Bounds on the magnetization curve of the spin-1/2 Heisenberg antiferromagnet on a modulated dice lattice, J = (3/4, 1/2, 1, 3/4)

Spins 1/2 sit on an infinite dice lattice with a periodic pattern of couplings. Its 2D cell has six sites (A1, A2, B1, B2, C1, C2), and B1(1,0) is B1 shifted by (1,0) cells. Each cell's twelve bonds form four symmetry classes:
class 1, J₁ = 3/4: A1–B2, A2–B1 (making dimers)
class 2, J₂ = 1/2: A1–B1, A1–B1(1,0), A2–B2, A2–B2(−1,0) (making chains)
class 3, J₃ = 1: A1–C2, A1–C2(1,0), A2–C1, A2–C1(−1,0) (making chains)
class 4, J₄ = 3/4: A1–C1(0,1), A2–C2(0,−1) (making dimers)
H = Σ J Sᵢ·Sⱼ − h Σ Sᶻᵢ counts each bond once, with ħ = 1. Bound the ground-state energy per site e at every h ≥ 0, and the field h* at which all spins become polarized.

Decimal bounds and ranges are rounded outwards (lower ends down, upper ends up). Gaps come from the rounded bounds.

Let c₁, c₂, c₃, c₄ be the mean of ⟨S·S⟩ over each class, and m that of ⟨Sᶻ⟩, which by site letter is m = (1/3)m(A) + (1/3)m(B) + (1/3)m(C). Then e = (1/4)c₁ + (1/3)c₂ + (2/3)c₃ + (1/4)c₄ − hm. A piece with total spin T has Tᶻ ≤ T, so any rising line under its levels, plotted against T, is an operator inequality in Tᶻ. Averaged over the piece's symmetry copies, it holds for these means in any state. S₁, S₂, … are a piece's spins as listed, and a sum of spins shares its letter with its quantum number.

The bond A1–B2 has levels −3/4, 1/4 at T = 0, 1, so c₁ ≥ max[−3/4, m(A) + m(B) − 3/4].
The bond A1–B1 likewise gives c₂ ≥ max[−3/4, m(A) + m(B) − 3/4].
The bond A1–C2 likewise gives c₃ ≥ max[−3/4, m(A) + m(C) − 3/4].
The bond A1–C1(0,1) likewise gives c₄ ≥ max[−3/4, m(A) + m(C) − 3/4].
(a) On the six-arm star {A1, B1, B2, C2, B1(1,0), C1(0,1), C2(1,0)}, K = S₂+…+S₇ and T = S₁+K give S₁·K = (1/2)T(T+1) − (1/2)K(K+1) − 3/8. Its lowest level for each T is −1, −3/2, −2, 3/2 at T = 1/2, 3/2, 5/2, 7/2, and Tᶻ averages to m(A) + 3m(B) + 3m(C). So
  c₁ + 2c₂ + 2c₃ + c₄ ≥ max[−2, (7/2)m(A) + (21/2)m(B) + (21/2)m(C) − 43/4].
(b) On the two-arm star {A1, C2, C2(1,0)}, K = S₂+S₃ and T = S₁+K give S₁·K = (1/2)T(T+1) − (1/2)K(K+1) − 3/8. Its lowest level for each T is −1, 1/2 at T = 1/2, 3/2, and Tᶻ averages to m(A) + 2m(C). So
  2c₃ ≥ max[−1, (3/2)m(A) + 3m(C) − 7/4].
(c) On the three-arm star {A1, B1, B2, B1(1,0)}, K = S₂+S₃+S₄ and T = S₁+K give S₁·K = (1/2)T(T+1) − (1/2)K(K+1) − 3/8. Its lowest level for each T is −3/4, −5/4, 3/4 at T = 0, 1, 2, and Tᶻ averages to m(A) + 3m(B). So
  c₁ + 2c₂ ≥ max[−5/4, 2m(A) + 6m(B) − 13/4].
(d) On the four-arm star {A1, B2, C2, C1(0,1), C2(1,0)}, K = S₂+S₃+S₄+S₅ and T = S₁+K give S₁·K = (1/2)T(T+1) − (1/2)K(K+1) − 3/8. Its lowest level for each T is −1, −3/2, 1 at T = 1/2, 3/2, 5/2, and Tᶻ averages to m(A) + m(B) + 3m(C). So
  c₁ + 2c₃ + c₄ ≥ max[−3/2, (5/2)m(A) + (5/2)m(B) + (15/2)m(C) − 21/4].

Minimizing e under these, with c₁ ≤ 1/4, c₂ ≤ 1/4, c₃ ≤ 1/4, c₄ ≤ 1/4, |m(A)| ≤ 1/2, |m(B)| ≤ 1/2 and |m(C)| ≤ 1/2, gives a broken line:
h | optimal c₁, c₂, c₃, c₄ | optimal m(A), m(B), m(C) | e ≥
0 to 9/5 | 0, −1/4, −1/2, −1/2 | 0, 11/24, 1/4 | −13/24 − (17/72)h
9/5 to 25/8 | −63/212, −1/4, −85/212, −85/212 | 7/106, 41/106, 15/53 | −167/318 − (13/53)h
25/8 to 43/12 | −9/44, 1/44, −19/44, −19/44 | 1/22, 1/2, 3/11 | −29/66 − (3/11)h
above 43/12 | 1/4, 1/4, 1/4, 1/4 | 1/2, 1/2, 1/2 | 3/8 − (1/2)h
As e is concave in h, and its slope is at least −1/2, only the corners need proof, each by a positive combination of the inequalities:
  h = 0: e = (1/6)(c₁ + 2c₂ + 2c₃ + c₄) + (1/6)c₃ + (1/12)(c₁ + 2c₃ + c₄) ≥ −1/3 − 1/12 − 1/8 = −13/24
  h = 9/5: e = (1/10)(c₃ − m(A) − m(C)) + (1/10)(c₄ − m(A) − m(C)) + (1/15)(c₁ + 2c₂ + 2c₃ + c₄) + (1/15)(4c₃ − 3m(A) − 6m(C)) + (1/10)(c₁ + 2c₂ − 2m(A) − 6m(B)) + (1/12)(c₁ + 2c₃ + c₄) ≥ −3/40 − 3/40 − 2/15 − 7/30 − 13/40 − 1/8 = −29/30
  h = 25/8: e = (1/24)(c₁ − m(A) − m(B)) + (1/12)(c₃ − m(A) − m(C)) + (5/24)(c₄ − m(A) − m(C)) + (1/8)(4c₃ − 3m(A) − 6m(C)) + (1/6)(c₁ + 2c₂ − 2m(A) − 6m(B)) + (1/24)(c₁ + 2c₃ + c₄) ≥ −1/32 − 1/16 − 5/32 − 7/16 − 13/24 − 1/16 = −31/24
  h = 43/12: e = (1/9)(−m(B)) + (1/12)(c₁ − m(A) − m(B)) + (1/9)(c₃ − m(A) − m(C)) + (1/4)(c₄ − m(A) − m(C)) + (5/36)(4c₃ − 3m(A) − 6m(C)) + (1/6)(c₁ + 2c₂ − 2m(A) − 6m(B)) ≥ −1/18 − 1/16 − 1/12 − 3/16 − 35/72 − 13/24 = −17/12

Trial states give upper bounds. In the cone state the spins have azimuth 0° at A1, 0° at A2, 180° at B1, 180° at B2, 180° at C1, 180° at C2 in every cell, and one polar angle θ. So e ≤ −(3/8) sin²θ + (3/8) cos²θ − (1/2)h cos θ, which is least at cos θ = (1/3)h, up to 1.
State 1 has A1 and A2 down and the rest up: c₁ = −1/4, c₂ = −1/4, c₃ = −1/4, c₄ = −1/4 and m = 1/6, so e ≤ −3/8 − (1/6)h.
State 2 has all spins up: c₁ = 1/4, c₂ = 1/4, c₃ = 1/4, c₄ = 1/4 and m = 1/2, so e ≤ 3/8 − (1/2)h.

The pieces are added one at a time below. Gaps are relative to 0.375, the size of the trial energy at h = 0. The last column is what the inequalities allow once e is at most the trial energy, before that is rounded.
h | e ≥ from bonds | with (a) | with (b) | with (c) | with (d) | e ≤ | gap | m over its saturated value
0 | −1.125 | −0.667 | −0.625 | −0.625 | −0.542 | −0.375 (state 1) | 45% | ≤ 0.59
1 | −1.292 | −0.852 | −0.813 | −0.809 | −0.778 | −0.541 (state 1) | 63% | ≤ 0.68
2 | −1.459 | −1.084 | −1.073 | −1.042 | −1.016 | −0.708 (state 1) | 82% | 0.16 to 0.90
3 | −1.625 | −1.362 | −1.339 | −1.275 | −1.262 | −1.125 (state 2) | 37% | 0.38 to 1.00

Above h = 43/12 the lower bound equals the polarized state's energy, so h* ≤ 43/12. The cone is lower than that state up to h = 3. Small tilts εu, with u = 3, 3, −1, −1, −2, −2 on A1, A2, B1, B2, C1, C2, do better. As Σ(uᵢ − uⱼ)² is 32, 64, 100 and 50 by class, they change a cell's energy by ε²/2 times hΣSᵢuᵢ² − ΣJSᵢSⱼ(uᵢ − uⱼ)² = 14h − 387/8, which is negative for h < 387/112. So 3.455 ≤ h* ≤ 3.584.